The least kinetic energy at given moments

(a) A state of a particle on the line has ⟨x⟩ = 5/6, ⟨x²⟩ = 17/6, ⟨x³⟩ = 7/2, ⟨x⁴⟩ = 16, ⟨x⁵⟩ = 45/2 and ⟨x⁶⟩ = 255/2. Bound the least possible value T of ‖∇ψ‖² for such a state, with ‖ψ‖ = 1.
(b) As in (a), with ⟨x⟩ = 40/27, ⟨x²⟩ = 79/27, ⟨x³⟩ = 56/9, ⟨x⁴⟩ = 139/9, ⟨x⁵⟩ = 40 and ⟨x⁶⟩ = 115.

Bounds are rounded outwards (lower ones down, upper ones up). Gaps and percentages come from the rounded numbers as printed.

(a) Every real W(x) gives T ≥ ⟨W′ − W²⟩. For W = ΣaᵢWᵢ that is a·b − a·Ma, with bᵢ = ⟨Wᵢ′⟩ and Mᵢⱼ = ⟨WᵢWⱼ⟩, and it is largest at Ma = b/2.

Take W₁ = 1:
  b₁ = 0
  M₁₁ = 1
That gains nothing.

Add W₂ = x:
  b₂ = 1
  M₁₂ = ⟨x⟩ = 5/6
  M₂₂ = ⟨x²⟩ = 17/6
The best field is W = 18x/77 − 15/77, so T ≥ ((18/77)·1)/2 = 9/77 > 0.1168.

Add W₃ = x²:
  b₃ = ⟨2x⟩ = 5/3
  M₁₃ = ⟨x²⟩ = 17/6
  M₂₃ = ⟨x³⟩ = 7/2
  M₃₃ = ⟨x⁴⟩ = 16
The best field is W = 262x²/3403 + 16x/83 − 1289/3403, so T ≥ ((16/83)·1 + (262/3403)·(5/3))/2 = 1639/10209 > 0.1605.

Add W₄ = x³:
  b₄ = ⟨3x²⟩ = 17/2
  M₁₄ = ⟨x³⟩ = 7/2
  M₂₄ = ⟨x⁴⟩ = 16
  M₃₄ = ⟨x⁵⟩ = 45/2
  M₄₄ = ⟨x⁶⟩ = 255/2
The best field is W = 10333x³/421122 + 8181x²/140374 + 3695x/70187 − 41393/140374, so T ≥ ((3695/70187)·1 + (8181/140374)·(5/3) + (10333/421122)·(17/2))/2 > 0.1791.

The given moments are those of ψ = (1 + x/2 + x²/2)φ with φ = e^(−x²/4), as follows from x being Gaussian with mean 0 and variance 1 under φ². In those averages
  norm = ⟨x⁴/4 + x³/2 + 5x²/4 + x + 1⟩ = 3/4 + 5/4 + 1 = 3
  kinetic = ⟨x⁶/16 + x⁵/8 − 3x⁴/16 − x³/2 + x/2 + 1/4⟩ = 15/16 − 9/16 + 1/4 = 5/8
so T ≤ (5/8)/3 = 5/24 < 0.2084.

So 0.1791 ≤ T ≤ 0.2084, a gap of 14% of the upper bound. The successive lower bounds 0.1168, 0.1605 and 0.1791 reach 56%, 77% and 86% of it.

(b) Take W₁ = 1:
  b₁ = 0
  M₁₁ = 1
That gains nothing.

Add W₂ = x:
  b₂ = 1
  M₁₂ = ⟨x⟩ = 40/27
  M₂₂ = ⟨x²⟩ = 79/27
The best field is W = 729x/1066 − 540/533, so T ≥ ((729/1066)·1)/2 = 729/2132 > 0.341.

Add W₃ = x²:
  b₃ = ⟨2x⟩ = 80/27
  M₁₃ = ⟨x²⟩ = 79/27
  M₂₃ = ⟨x³⟩ = 56/9
  M₃₃ = ⟨x⁴⟩ = 139/9
The best field is W = 1372x²/14467 + 12703x/28934 − 13424/14467, so T ≥ ((12703/28934)·1 + (1372/14467)·(80/27))/2 > 0.360.

Add W₄ = x³:
  b₄ = ⟨3x²⟩ = 79/9
  M₁₄ = ⟨x³⟩ = 56/9
  M₂₄ = ⟨x⁴⟩ = 139/9
  M₃₄ = ⟨x⁵⟩ = 40
  M₄₄ = ⟨x⁶⟩ = 115
The best field is W = −26794x³/454809 + 39788x²/151603 + 154035x/303206 − 174944/151603, so T ≥ ((154035/303206)·1 + (39788/151603)·(80/27) − (26794/454809)·(79/9))/2 > 0.384.

The given moments are those of ψ = (1 + 2x + x²/2)φ with φ = e^(−x²/4), as follows from x being Gaussian with mean 0 and variance 1 under φ². In those averages
  norm = ⟨x⁴/4 + 2x³ + 5x² + 4x + 1⟩ = 3/4 + 5 + 1 = 27/4
  kinetic = ⟨x⁶/16 + x⁵/2 + 3x⁴/4 − 2x³ − 15x²/4 + 2x + 4⟩ = 15/16 + 9/4 − 15/4 + 4 = 55/16
so T ≤ (55/16)/(27/4) = 55/108 < 0.510.

So 0.384 ≤ T ≤ 0.510, a gap of 25% of the upper bound. The successive lower bounds 0.341, 0.360 and 0.384 reach 67%, 71% and 75% of it.